The saturation field of the extended Hubbard model on the hyperhoneycomb lattice

Spin-½ electrons move on an infinite three-dimensional lattice with sites A, B, C and D in each cell. Each cell's bonds, with the far end's cell offset in brackets, are of two types:
  α (zigzag chains): A–B, C–D, B–A(1,0,0), D–C(0,1,0)
  β (between chains): B–C, D–A(0,0,1)
Each site has three bonds.

  H = Σ_bonds [−t T_ij + V q_i q_j] + Σ_sites (U/2) q_i²,

with T_ij = Σ_σ (c†_iσ c_jσ + h.c.) and q_i = n_i − 1. Here t = 1, V = 1 and U = 12. There is n = 1 electron per site. A field adds −ω times the total Sᶻ. What is the least ω = ω_c at which the state with all spins up is a ground state?

Bounds are rounded outwards (lower ones down, upper ones up), and Lanczos's values of Δ up; a tiny safety margin can shift even round values. Percentages come from the printed bounds.

A lower bound on ω_c. The polarized state cannot hop, and is an eigenstate of H with energy 0 per site. If one flipped spin changes H by Δ, a dilute gas of them wins for ω < −Δ. Apply S⁻_A − S⁻_B + S⁻_C − S⁻_D, summed over the cells R with phase exp(ik·R) at k = (0, 0, 0). Lanczos's recursion from this state has the diagonal elements 0, 11, 12, 12, 12 and squared couplings 12, 8, 8, 8. Two vectors give Δ = 5.5 − √(30.25 + 12) ≤ −1.0000, and further ones −1.0492, −1.0518 and −1.0519.
A larger basis has every configuration, up to translation, that H reaches in a few steps from a flip within one site. With 88 of them, the lowest Δ is about −1.052 at k = (0, 0, 0), −1.018 at (0, 0, π/2), −1.002 at (0, π/2, 0), −0.950 at (0, π/2, π), −0.884 at (2π/3, 2π/3, 2π/3), −0.872 at (π, π/2, 0) and −0.713 at (π, π, 0). At k = (0, 0, 0) the proved bounds are:
steps | configurations | ω_c is at least
1 | 16 | 1.0000
2 | 40 | 1.0492
3 | 88 | 1.0518
4 | 184 | 1.0519
Going on to 868 configurations adds nothing at this precision.
The flip can also fall apart. A hole at k = (0, 0, 0) changes H by at most 3.0000, and a distant down electron at k = (0, 0, 0) by at most 3.0000, which together prove nothing.

An upper bound. Spread the terms of one cell of H − ωSᶻ over equivalent places in a cluster operator h, or in several (I, II, …). The whole is then a positive sum of symmetric copies of these, so if all spins up is lowest in each, it is an exact ground state. The table has the least ω for which this was proved, with each type of term's total shared equally and with the shares optimized. In equal sharing, each of several clusters counts once for every symmetric copy that it has per cell. All sites are equivalent. Sites are named by position, so B100 is site B of cell (1,0,0).
row | sites | bonds | equal weights | optimized | excess over 1.0519 | seconds
(a) | B000 C000; A000 B000 | 1β; 1α | 3.001 | 3.001 | 185% | <0.1
(b) | A000 B000 C000 | 1α 1β | 3.227 | 1.959 | 86% | 0.1
(c) | A000 B000 C000 A100 | 2α 1β | 2.745 | 1.425 | 35% | 0.1
(d) | B000 C000 D000 B010 C010 | 2α 2β | 3.278 | 1.608 | 53% | 0.2
(e) | A000 B000 C000 D000 A100 | 3α 1β | 3.017 | 1.325 | 26% | 0.3
(f) | B001 C100 D100 A101 B101 C110 | 4α 1β | 3.826 | 1.234 | 17% | 0.6
(g) | A000 B000 C000 D000 A010 B010 C010 | 4α 2β | 2.038 | 1.583 | 50% | 3
(h) | B001 C001 C100 D100 A101 B101 C110 | 4α 2β | 2.470 | 1.205 | 15% | 4

Row (a), with sites numbered from 1 as listed, has bonds β 12 in I and α 12 in II. At ω = 3.01, take
  h on I = −2 T_12 + 8(q_1² + q_2²)/2 + 2 q_1 q_2 − 4.013(Sᶻ_1 + Sᶻ_2)/2.
  h on II = −4 T_12 + 16(q_1² + q_2²)/2 + 4 q_1 q_2 − 8.027(Sᶻ_1 + Sᶻ_2)/2.
All spins up has −2.0065 and −4.0135. With Sᶻ lower by ½, 1, 3/2, … the lowest levels exceed that by about 3.00, 0.007, 5.01, 4.01 on I; 6.01, 0.01, 10.02, 8.03 on II. So ω_c ≤ 3.01. The table's 3.001 has a separate certificate, not shown, with less rounded coefficients.

Row (b) has bonds α 12, β 23. At ω = 1.96, take
  h = −4 T_12 − 2 T_23 + 5.091 q_1² + 19.216 q_2² − 0.307 q_3² + 4 q_1 q_2 + 2 q_2 q_3 − 2.878 Sᶻ_1 − 3.919 Sᶻ_2 − 1.043 Sᶻ_3.
All spins up has −3.92. The levels exceed that by about 0.0009, 0.002, 0.43, 1.18, 6.74, 7.84. So ω_c ≤ 1.96. The table's 1.959 has a separate certificate.

Row (e) has bonds α 12 25 34, β 23. At ω = 1.33, take
  h = −2.785(T_12 + T_25)/2 − 1.215 T_34 − 2 T_23 + 2.09(q_1² + q_5²)/2 + 17.377 q_2² + 4.449 q_3² + 0.084 q_4² + 9.181(q_1 q_2 + q_2 q_5)/2 − 5.181 q_3 q_4 + 2 q_2 q_3 − 1.251(Sᶻ_1 + Sᶻ_5)/2 − 2.078 Sᶻ_2 − 1.409 Sᶻ_3 − 0.582 Sᶻ_4.
All spins up has −2.66. The levels exceed that by about 0.07, 0.004, 0.006, 0.16, 0.51, 0.58, 1.46, 2.08, 4.75, 5.32. So ω_c ≤ 1.33. The table's 1.325 has a separate certificate.

Row (f) has bonds α 14 23 36 45, β 34. At ω = 1.24, take
  h = −4(T_14 + T_23 + T_36 + T_45)/4 − 2 T_34 + 2.24(q_1² + q_2² + q_5² + q_6²)/4 + 21.76(q_3² + q_4²)/2 + 4(q_1 q_4 + q_2 q_3 + q_3 q_6 + q_4 q_5)/4 + 2 q_3 q_4 − 1.689(Sᶻ_1 + Sᶻ_2 + Sᶻ_5 + Sᶻ_6)/4 − 3.271(Sᶻ_3 + Sᶻ_4)/2.
All spins up has −2.48. The levels exceed that by about 0.55, 0.004, 0.56, 0.16, 0.75, 0.44, 1.04, 0.75, 2.30, 2.14, 5.06, 4.96. So ω_c ≤ 1.24. The table's 1.234 has a separate certificate.

Row (h) is best, and equal weights reach only 2.038. Result: 1.0519 ≤ ω_c ≤ 1.205. So no larger complex can lie more than 0.1531 per flip below the best of the trial states. The upper bound comes from row (h), by a separate certificate that is not shown.